38 electrons in a two-dimensional parabolic dot

N = 38 electrons have H = Σ½(pᵢ² + rᵢ²) + ΣV(rᵢⱼ) on ℝ², in oscillator units, with V = 0.25/r for each of 703 pair distances r. The ratio of the oscillator length to the effective Bohr radius is thus 0.25. E is the ground-state energy.

Bounds are rounded outwards (lower ones down, upper ones up). Gaps come from the printed numbers.

Filling shells gives 2 × 1 + 4 × 2 + 6 × 3 + 8 × 4 + 10 × 5 + 8 × 6 = 158 for V = 0, of which 157 is internal. Keeping fractions x of the internal kinetic energy and y of the trap leaves 157√(xy).

Tangent: convexity in r² gives 1/r ≥ 3/(2 × 3.2) − r²/(2 × 3.2³). Over 703 pairs that uses 38 × 0.25/3.2³ = 0.28992 of the trap, so E ≥ 1 + 157√0.71008 + 263.625/3.2, at least 215.68.

Pairs: give them 0.02 of the kinetic energy and 0.31 of the trap, as 0.04p²/38 + 0.31r²/76 + 0.25/r each. Its levels are certified to be at least 0.1234 if even and 0.1235 if odd, and the Young diagram [2¹⁹] allows the most even pairs, (703 − 323)/2 = 190. So E ≥ 1 + 157√(0.98 × 0.69) + 190 × 0.1234 + 513 × 0.1235 ≥ 216.90. Giving them everything, as Hall and Post do, yields 163.44.

Onsager: centre a countercharge 38 on the centre of mass, ρ = 0, with surface density ∝ √(4² − ρ²). In the plane its potential is at least 28.5π(1 − ρ²/32)/4, and its self-energy is 433.2π/4. Spreading each electron on a sphere of radius 4/√114 costs at most √114/4. As field energy is positive, ΣV + 0.34975 × ½Σρᵢ² ≥ 0.25 × (510.352 − 101.432) up to rounding, so E ≥ 1 + 157√0.65025 + 102.230, at least 229.83.

From above, average the C(12, 8) determinants of least quanta at internal frequency Ω. By relative quanta q, with 1/r in units of √(πΩ/2):
q | pairs | ⟨1/r⟩ | product
0 | 2743/64 | 1 | 42.859
1 | 119487/704 | 1/2 | 84.863
2 | 84837/1408 | 1/2 | 30.127
3 | 14673/88 | 3/8 | 62.527
4 | 16755/352 | 3/8 | 17.850
5 | 39393/352 | 5/16 | 34.972
6 | 19089/704 | 5/16 | 8.473
7 | 4641/88 | 35/128 | 14.421
8 | 6993/704 | 35/128 | 2.716
9 | 9135/704 | 63/256 | 3.193
10 | 147/128 | 63/256 | 0.283
The sum is 302.284, so the energy is 1 + 78.5(Ω + 1/Ω) + 94.714√Ω, and Ω = 0.77 gives E ≤ 246.51.

Relative to the shift 246.51 − 158, the gaps are 35% for the tangent, 33% for pairs and 19% for Onsager, so 229.83 ≤ E ≤ 246.51.

For other N:
N | free | tangent point | tangent bound | radius | Onsager | Ω | upper
19 | 56 | 2.65 | 72.66 | 3.45 | 74.49 | 0.81 | 81.30
37 | 152 | 3.15 | 206.98 | 4 | 220.21 | 0.77 | 236.35
39 | 164 | 3.2 | 224.45 | 4 | 239.53 | 0.77 | 256.77
76 | 444 | 3.8 | 640.43 | 4.75 | 708.41 | 0.73 | 748.45